Gap of a deformed AKLT model on a decorated square lattice

Put a spin 2 on each vertex of degree 4 of the square lattice (the hubs), and 4 spins 1 along each edge. Ω is the valence-bond state with one spin-½ singlet on each bond, and with its amplitudes multiplied by √6/3 for each spin 1 in the state Sᶻ = 0. H sums, over neighbouring pairs, the projector on their states that never occur in Ω, which is its unique ground state. Bound the gap Δ on all large tori.

All bounds and ranges are rounded outwards (lower limits down, upper ones up). The percentage width comes from the printed bounds.

A star is a hub with ℓ sites on each leg. Its zero-energy states are labelled by a free spin ½ at the end of each leg. Their Gram matrix is the hub's symmetrizer, with each site multiplying its leg's σᶻ by −1/2 and σˣ, σʸ by −1/4. Normalized to mean 1, it has the eigenvalues
ℓ = 1: 123/160 (×2), 27/32 (×3), 151/160 (×6), 161/160 (×1), 179/160 (×2), 121/80 (×2)
ℓ = 2: 7815/8192 (×2), 7857/8192 (×3), 0.9694 (×1), 2041/2048 (×6), 1.007 (×2), 1441/1280 (×2)

Neighbouring stars share 2ℓ − 4 sites. Let δ be the cosine of the least nonzero angle between their zero-energy spaces, which such Gram matrices determine. The projectors P on the stars' excited states obey {P,P′} ≥ −δ(P + P′), and other pairs commute. So ΣP has a gap of at least 1 − 4δ:
ℓ | shared sites b | (1/2)ᵇ, for comparison | δ ≤ | 1 − 4δ ≥ | seconds, including any work on the star's gap below
3 | 2 | 0.250 | 0.25 | 0 | 0.1
4 | 4 | 0.0625 | 0.0625 | 0.75 | 0.3

The star with ℓ = 1 can be diagonalized. Its lowest sectors:
Sᶻ | states | zero modes | next level ≥
0 | 71 | 6 | 0.2555
1 | 65 | 4 | 0.2267
2 | 50 | 1 | 0.1594
3 | 31 | 0 | 0.092
4 | 15 | 0 | 0.5609
Longer legs are glued on one at a time, each sharing one site with the star. Parts with gaps e and e′, whose zero-energy spaces meet at cosine d, have a joint gap of at least [e + e′ − √((e − e′)² + 4ee′d²)]/2. A star's terms add up to at least eP, and no bond lies in more than two stars, so H ≥ (e/2)ΣP.
For ℓ = 4, a leg has e′ ≥ 0.3873. The steps have d ≤ 0.52, 0.512, 0.498, 0.498 and leave e ≥ 0.0623, 0.0438, 0.0319, 0.0234. So Δ ≥ 0.0234 × 0.75/2 ≥ 0.00877.

Upper bound. Act on Ω with Σ(−1)ⁱuᵢOᵢ over the spins 1 of one edge, which by symmetry gives a state orthogonal to it. On that edge and its two hubs, Ω is an unknown mixture within 16 zero-energy states, so the trial energy lies between the extreme eigenvalues of a problem of that size:
O | u | trial energy
Sᶻ | 1, 1, 1, 1 | 0.212 to 0.311
Sᶻ | 5, 4, 4, 5 | 0.207 to 0.312
S⁺ | 1, 1, 1, 1 | 0.488 to 0.568
S⁺ | 5, 4, 4, 5 | 0.482 to 0.571

So the model is gapped, with 0.00877 ≤ Δ ≤ 0.311, a width of 97% of the upper bound.